Sturmian bounds for H₁₂¹¹⁺ as a dodecagon

Nuclei 1–12, each of charge 1, are fixed in order around a regular dodecagon of side 1.5 about the origin of the xy plane, with 1 on the x axis. An electron in ℝ³, at distances r₁, …, r₁₂ from them, has H = −½Δ − 1/r₁ − … − 1/r₁₂ in atomic units. We enclose its ground energy E.

Bounds are rounded outwards (lower ones down, upper ones up). Gaps come from the printed bounds.

The point group D₁₂h makes all 12 sites equivalent. The table gives the distances Rᵢⱼ, the potential of the other charges Zⱼ, and ⟨H⟩ (rounded up) in each nucleus's own 1s orbital. Distances, overlaps and matrices are shown rounded, but used unrounded.
site | to 1–12 | Σ Zⱼ/Rᵢⱼ | 1s energy
1 | 1.5 (×2), 2.90 (×2), 4.10 (×2), 5.02 (×2), 5.60 (×2), 5.80 | 3.44 | −3.76
Site 1 gives E ≤ −3.76, and merging all 12 units of charge gives E ≥ −72.

In the inner product of −½Δ + k²/2, k/rᵢ = Σₙ Pᵢₙ/n, where Pᵢₙ projects on the n² Sturmians of shell n about site i (hydrogen orbitals, all with exponent k). So H ≥ −k²/2 exactly when K = Σ ZᵢPᵢₙ/n is at most k (Birman–Schwinger). Past shell N, replacing 1/n by 1/(N+1) raises K and gives a lower bound on E, while replacing it by 0 gives an upper bound. As Σₙ Pᵢₙ = 1, either leaves a finite matrix.

For N = 1, K ≤ 6 + ½Σ ZᵢPᵢ₁, and that sum's nonzero eigenvalues are those of Mᵢⱼ = S(Rᵢⱼ)Zⱼ, with the overlap S(R) = (1+kR)e^(−kR). For a positive v, the top one lies between the least and greatest (Mv)ᵢ/vᵢ (Collatz–Wielandt). At k = 6.6, S(1.5) = 0.00055 and the rest are under 0.0005. Each row sums to 1 + 2×0.00055 + …, which unrounded is at most 1.002. So K ≤ 6 + 1.002/2 ≤ 6.6, and E ≥ −21.78.
For the upper bound, K ≥ Σ ZᵢPᵢ₁. At k = 1.65, S(1.5) = 0.292, S(2.90) = 0.048, S(4.10) = 0.0090, S(5.02) = 0.0023, S(5.60) = 0.0010 and S(5.80) = 0.00074. Each row sums to 1 + 2×0.292 + 2×0.048 + 2×0.0090 + 2×0.0023 + 2×0.0010 + 0.00074, which unrounded is at least 1.707. So K reaches 1.707 ≥ 1.65, and E ≤ −1.36125.

For N = 2, K ≤ 4 + Σ Zᵢ(2Pᵢ₁/3 + Pᵢ₂/6). The ground state is positive, hence symmetric, which leaves 3 functions: the 1s, the 2s and the 2p that points away from the centroid, each summed over equivalent sites and divided by the root of their number. With w = kR, overlaps along a bond are e^(−w) times −2w²/3 (1s, 2s), 1+w−2w²/3+w³/3 (2s, 2s), 2w(1+w)/3 (1s, facing 2p), w(1+w−w²)/3 (2s, facing 2p), 1+w−w³/3 (parallel 2pσ) and 1+w+w²/3 (2pπ). At k = 4.7, let G be the Gram matrix, and d be 4.7 − 4 divided by 2Zᵢ/3 or Zᵢ/6. Then G ≤ diag(d) proves K ≤ k.
G | 1s | 2s | 2p | d
1s | 1.014 | −0.058 | −0.017 | 1.05
2s | −0.058 | 1.161 | 0.045 | 4.2
2p | −0.017 | 0.045 | 1.053 | 4.2
diag(d) − G has the positive pivots 0.0360, 2.95 and 3.14, so E ≥ −11.045.

More shells, with k tuned, give these bounds in interval arithmetic. Only functions invariant under D₁₂h are needed, as the ground state is positive.
N | functions | tail 12/(N+1) | lower | upper | gap/(−E) | time
1 | 1 | 6 | −21.2 | −1.4 | 466% | 30 ms
2 | 3 | 4 | −11.0 | −1.9 | 214% | 30 ms
3 | 7 | 3 | −7.28 | −2.40 | 115% | 40 ms
4 | 13 | 12/5 | −5.75 | −2.83 | 69% | 40 ms
6 | 34 | 12/7 | −4.62 | −3.62 | 24% | 40 ms
8 | 70 | 4/3 | −4.34 | −4.00 | 8.0% | 50 ms
12 | 203 | 12/13 | −4.263 | −4.222 | 0.97% | 0.2 s
16 | 444 | 12/17 | −4.255 | −4.241 | 0.33% | 0.8 s
20 | 825 | 4/7 | −4.2523 | −4.2456 | 0.16% | 2.6 s
From N = 12 to 20 the gap falls like N^−3.5. The upper bound passes site 1's −3.76 by N = 8. An uncertified Ritz calculation in 552 Gaussians gives −4.2498.

A cut only misprices the weight beyond it. Here, uncertified, are the N = 20 trial state's weights ⟨Pᵢₙ⟩ in percent, the Gaussians' ⟨1/rᵢ⟩ = −∂E/∂Zᵢ, and the same derivative of the N = 2 lower bound.
site | n=1 | 2 | 3 | 4 | 5 | 6 | 7 | 8 | 9 | n>9 | ⟨1/rᵢ⟩ | at N=2
1 | 5.2 | 8.1 | 9.6 | 10.3 | 10.2 | 11.4 | 12.5 | 11.8 | 9.5 | 11.4 | 0.403 | 1.80
So ⟨−½Δ⟩ ≈ −4.250 + 12×0.403 ≈ 0.59.

Multiplying every length by t, at N = 20, with the nuclear repulsion U ≥ 20.63/t:
t | E | gap/(−E) | E + U at least
0.25 | [−13.6494, −13.6478] | 0.012% | 68.8
0.5 | [−7.7070, −7.7045] | 0.032% | 33.5
0.75 | [−5.4472, −5.4430] | 0.077% | 22.0
1 | [−4.2523, −4.2456] | 0.16% | 16.3
1.25 | [−3.5122, −3.5022] | 0.29% | 12.9
1.5 | [−3.009, −2.994] | 0.50% | 10.7
2 | [−2.369, −2.341] | 1.2% | 7.94
E rises with t (Lieb–Simon), so each row's lower bound holds out to the next, starting from −72 at t = 0. That keeps E + U above hydrogen's −0.5 for all t ≤ 2.